LiH³⁺ at a bond length of 0.6: finding a lower bound with a short, complete proof

An electron moves around two fixed nuclei on the z axis: A, of charge 3, at z = −0.3, and B, of charge 1, at z = 0.3. Its distances are a from A and b from B. E is the ground-state energy. In atomic units, without the constant Coulomb energy between A and B,
  H = −∇²/2 + V, with V = −3/a − 1/b.
A large variational calculation gives a computed E, which guides the searches but is not used in the proofs. The task is to prove a lower bound without a basis set, and to find an upper bound.

Use the prolate spheroidal coordinates λ = 5(a + b)/3 and μ = 5(a − b)/3, and let p = λ² − μ², so that λ ≥ 1, −1 ≤ μ ≤ 1 and V = 20μ/(3p) − 40λ/(3p). The lowest state is unique and has no nodes, so it is a function of λ and μ. With Δ = ∇²,
  |∇λ|² = 100(λ² − 1)/(9p), |∇μ|² = 100(1 − μ²)/(9p), ∇λ·∇μ = 0, Δλ = 200λ/(9p), Δμ = −200μ/(9p).

The local energy of φ = exp(−S) is
  W = Hφ/φ = V + ΔS/2 − |∇S|²/2.
For any state ψ of this form, integration by parts gives ⟨ψ|H − W|ψ⟩ = ∫|∇ψ − ψ∇φ/φ|²/2 ≥ 0, so E ≥ inf W (Barta's inequality). Here S must be finite inside the region. It may have cusps, but no kink across a surface, which would add a delta function to W. To be checked by hand, the proof must be short, so allow at most 15 terms in the numerator of W minus a constant, as one fraction in λ and μ. Limits are for ε → 0⁺. Proved bounds are rounded outwards, the window comes from the printed bounds, and its percentage is rounded up.

A beam search adds simple terms to S one at a time, within that limit, with constants sized from the variational calculation. At each step it keeps up to three forms of S, judged by their gap to the computed E and the length of the numerator, and in all it tries about 19. The steps below retrace the winning form, and show in hindsight that all but the last fall short of the final bound. Each new term is compared with others that are picked afterwards, from those that do clearly worse, or from the best few of those that are too long for the search.

Start with S = αλ + βμ, for which
  W = −50α²(λ² − 1)/(9p) − 50β²(1 − μ²)/(9p) + 20(5α − 6)λ/(9p) + 20(3 − 5β)μ/(9p).
A search over simple configurations finds a few that bound inf W from above.
  At λ = 1 + ε, μ = 1 (at B), εW tends to C₁ = 50α/9 − 50β/9 − 10/3, which must not be negative.
  At λ = 2, μ = −1 (on the axis, 0.30 from A), W is W₁ = −50α²/9 + 200α/27 + 100β/27 − 100/9.
So inf W ≤ W₁ + 2C₁/3 = −50α²/9 + 100α/9 − 40/3 = −70/9 − 50(α − 1)²/9. Whatever the coefficients, that is at most −7.7.

Some candidates for a term γf, with all the coefficients optimized (computed):
  f | terms in the numerator | best γ | inf W
  ln(1 + μ²) | 13 | −0.19 | −6.47
  ln(2 − μ²) | 13 | 0.16 | −6.49
  μ²/(5 + λ) | 24 | −0.76 | −6.40
  ln(1 + λ + μ) | 15 | no gain (meaning under about 1% of what is left to gain)
  μ⁵ | 11 | no gain
  λμ² | 11 | −0.13 | −6.90
The winning form has f = ln(1 + μ²), for which Δf = (200(1 − 3μ²)/(1 + μ²) + 400(μ⁴ − μ²)/(1 + μ²)²)/(9p), so that S = αλ + βμ + γ ln(1 + μ²).
The optimum has α ≈ 1.03, β ≈ 0.600 and γ ≈ −0.192. To leave room to round the coefficients, aim for E ≥ −6.5.

Round the coefficients to fractions one at a time, optimizing the rest again. Repeat with larger denominators, and keep the shortest proof found. With S = 1.028λ + 0.6μ − 0.192 ln(1 + μ²),
  p(V + 6.5) = 13λ²/2 − 40λ/3 + 20μ/3 − 13μ²/2
  pΔS/2 = 514λ/45 − 20μ/3 − 32(1 − μ²)/(15(1 + μ²)) + 64μ²/(15(1 + μ²)) + 64μ²(1 − μ²)/(15(1 + μ²)²)
  p|∇S|²/2 = 66049(λ² − 1)/11250 + 50(1 − μ²)(3/5 − 48μ/(125(1 + μ²)))²/9
The variables separate, as p(W + 6.5) = F + G with
  F = 66049/11250 − 86λ/45 + 3538λ²/5625
  G = −13μ²/2 − 32(1 − μ²)/(15(1 + μ²)) + 64μ²/(15(1 + μ²)) + 64μ²(1 − μ²)/(15(1 + μ²)²) − 50(1 − μ²)(3/5 − 48μ/(125(1 + μ²)))²/9
Numerically, F is lowest near λ = 1.52, at 4.419, and G near μ = −1.00, at −4.367. As p > 0, it is enough to prove F ≥ 4.4 and G ≥ −4.4.
Clearing the denominators of F,
  N = 11250(F − 4.4) = 16549 − 21500λ + 7076λ²
Put λ = 1 + w, with w ≥ 0. Then
  N = 2125 − 7348w + 7076w²
Rounding each coefficient down gives N ≥ 100Q, where
  Q = 21 − 74w + 70w²
    Its terms come closest to cancelling near w = 0.55, so try simple squares, including some that are small there, and choose among them by linear programming:
    = 5(5 − 9w)²/6 + 1/6 + w + 5w²/2
Clearing the denominators of G,
  M = 3750(1 + μ²)²(4.4 + G) = 1000 + 9600μ + 30053μ² − 13678μ⁴ − 9600μ⁵ − 16875μ⁶
Put μ = 1 − 2v, with 0 ≤ v ≤ 1. Then
  M = 500 + 268512v − 1604560v² + 3905696v³ − 5036848v⁴ + 3547200v⁵ − 1080000v⁶
    = 5600v(1 − v)(4 − 11v + 7v²)² + 7700v(4 − 11v + 7v²)² + 10(1 − v)(2 + 1187v³ + 119v⁴)(4 − 7v)² + 90(1 − v)⁶(2 + 647v) + 2v + 20v² + 6v³ + 52v⁴ + 60v⁵ + 280v⁶ + 80v⁷
In the final forms, every term is a product of squares and of factors that are nonnegative in the allowed ranges, so W ≥ −6.5 everywhere, and E ≥ −6.5.

For an upper bound, try ψ = P exp(−S), with S = αλ and P a polynomial. With the parameters optimized (computed), a constant polynomial gives −5.413.
For one more term in it, 10 candidates are tried. The best, and a few of those that do clearly worse, would give:
  λμ²: −5.442
  λ²μ²: −5.425
  μ: −6.014
Keep μ.
The other nine are tried for the next term, and are listed in the same way:
  λ³: −6.014
  λ: −6.014
  λμ: −6.014
  μ²: −6.130
Keep μ².

Take S = λ and P = 8 − 6μ + 3μ². By the variational principle E ≤ ⟨WP² + |∇P|²/2⟩/⟨P²⟩, where ⟨X⟩ is the mean of X with weight exp(−2S). Here
  W = V + ΔS/2 − |∇S|²/2 = 10(5 − 2λ + 6μ − 5λ²)/(9p)
  P² = 64 − 96μ + 84μ² − 36μ³ + 9μ⁴
  |∇P|²/2 = 200(1 − 2μ + 2μ³ − μ⁴)/p
The volume element is proportional to λ² − μ², with μ from −1 to 1 and λ from 1 to ∞. Every integrand is then a polynomial times exp(−kλ), and the integrals Aₙ of λⁿ exp(−kλ) obey Aₙ = A₀ + nAₙ₋₁/k.
With the exact means, ⟨P²⟩ ≈ 90.037 and ⟨WP² + |∇P|²/2⟩ = −7174/13, which proves E ≤ −6.129.

Together, −6.5 ≤ E ≤ −6.129, a window of 0.371. The continuum starts at 0, so the state is bound, and the window is at most 6.1% of its binding energy.